The ground-state spin of Fe₈ as a triply bridged double cubane

All 8 sites are Fe³⁺ (s = 5/2). H = Σ J Sᵢ·Sⱼ over 15 bonds (model values, cm⁻¹):
J = 60 on 1–2, 1–3, 1–4, 5–8, 6–8, 7–8
J = 20 on 2–7, 3–6, 4–5
J = 10 on 2–3, 2–4, 3–4, 5–6, 5–7, 6–7
Without diagonalizing, which total spin from 0 to 20 has the least energy E(S)? M is the total Sᶻ.

Bounds are rounded outwards (lower ones down, upper ones up). Differences and the percentage come from the printed bounds.

Lieb–Mattis fails on the loop 1–2–3–1, with its 3 antiferromagnetic bonds. A best collinear state turns 2, 3, 4, 8 down and frustrates 2–3, 2–4, 3–4, 5–6, 5–7, 6–7, for an energy −3000 + 2×375 = −2250 and |M| = 0.

S(A) sums the spins on the sites A, and a ⊗ b → c gives the sizes of two spins and of their sum. In a coupled state Sᵢ acts as gᵢS(A) (projection theorem), with g = 1 at first. Joining A to B adds the energy K times the product S(A)·S(B), where K = Σ J gᵢgⱼ over the bonds between them:
  Align S(2,3,4) to 15/2: g = 1/3, inner bonds 3×10×6.25 = 187.5.
  Align S(5,6,7) to 15/2: g = 1/3, inner bonds 3×10×6.25 = 187.5.
  S₁ with S(2,3,4), 5/2 ⊗ 15/2 → 5: product (30 − 8.75 − 63.75)/2 = −21.25, K = 3×60×(1/3) = 60, energy −1275; g scales by (8.75 − 21.25)/30 = −5/12 and 17/12.
  S(5,6,7) with S₈, 15/2 ⊗ 5/2 → 5: product (30 − 63.75 − 8.75)/2 = −21.25, K = 3×60×(1/3) = 60, energy −1275; g scales by (63.75 − 21.25)/30 = 17/12 and −5/12.
  S(1,2,3,4) with S(5,6,7,8), 5 ⊗ 5 → 0: product (0 − 30 − 30)/2 = −30, K = 3×20×(17/36)×(17/36) = 1445/108, energy −7225/18.
So min E ≤ 2×187.5 − 2×1275 − 7225/18 = −46375/18, with S = 0. A matrix-product state certifies E(0) ≤ −2599.4. Any sector with a lower bound above that is out.

Split H − 123M into solvable pieces, whose minima add up to a lower bound. M′ is a piece's own M:
  8 S₁·S₂ − 16M′ is least at 5/2 ⊗ 5/2 → 1: 8×(−7.75) − 16×1 = −78; likewise S₁·S₃, S₁·S₄, S₅·S₈, S₆·S₈ and S₇·S₈
  20 S₂·S₇ − 57M′ is least at 5/2 ⊗ 5/2 → 2: 20×(−5.75) − 57×2 = −229; likewise S₃·S₆ and S₄·S₅
  32 S₁·S(2,3,4) is least at 5/2 ⊗ 15/2 → 5: 32×(−21.25) = −680; likewise S₈·S(5,6,7)
  5 S(1,2,3)² − 25M′ is least at spin 3/2: 5×3.75 − 25×(3/2) = −18.75; likewise S(1,2,4)², S(1,3,4)², S(5,6,8)², S(5,7,8)² and S(6,7,8)²
Bonds in several pieces get their full J: 32 + 2×10 + 8 = 60 on 1–2 (and bonds equivalent by symmetry). The pieces' fields total 3×25 + 3×16 = 123 on 1, 8; 57 + 2×25 + 16 = 123 on 2…7. Subtract the squares' s(s+1) terms, 787.5. The sum is −6×78 − 3×229 − 2×680 − 6×18.75 − 787.5 = −3415, so at M = S, E(S) ≥ −3415 + 123S. That reaches −2599.4 at S ≈ 6.63, and excludes S ≥ 7.

A moment bound minimizes ⟨H⟩ requiring only ⟨O†O⟩ ≥ 0 for spin polynomials O of a given degree (at degree 3, scalars and vectors on connected sites), and that S² acts as S(S+1) in the moments used. Optimality adds two facts about a sector's lowest state: ⟨[H, Sᵢ·Sⱼ×Sₖ]⟩ = 0, and ⟨[O, [H, O]]⟩ ≥ 0 for O = Σ c Sᵢ·Sⱼ. Certified bounds on E(S) (costs are for S = 0), with a dash where one wasn't run:
S | multiplets | degree 1 (6 moments, <0.1 s) ≥ | degree 2 (59, <0.1 s) ≥ | + optimality (59, 0.1 s) ≥ | + degree 3 (305, 1 s) ≥ | trial ≤
0 | 2666 | −3150.1 | −2603.0 | −2601.4 | −2599.5 | −2599.4
1 | 7700 | −3137.2 | −2590.8 | −2589.4 | −2586.7 | −2586.6
2 | 11,900 | −3111.4 | −2565.9 | – | – | –
3 | 14,875 | −3072.4 | −2528.0 | – | – | –
4 | 16,429 | −3020.1 | −2477.2 | – | – | –
5 | 16,576 | −2953.9 | −2413.2 | – | – | –
6 | 15,520 | −2873.4 | −2335.5 | – | – | –
The spins not listed are already excluded.

Degree 1 removes none; degree 2 removes S = 1 to 6. E(0) is enclosed to 0.1 cm⁻¹ (0.0038% of 2599.4). So the ground state has S = 0, as the collinear state suggests. The lowest level of another spin lies between −2586.7 + 2599.4 = 12.7 and −2586.6 + 2599.5 = 12.9 cm⁻¹ higher.

Uncertified, symmetrized ⟨Sᵢ·Sⱼ⟩ at S = 0 in the last relaxation (trial state in brackets), for one bond of each symmetry class: −7.00 (−7.00) on 1–2, 6.01 (6.01) on 2–3, −7.33 (−7.33) on 2–7.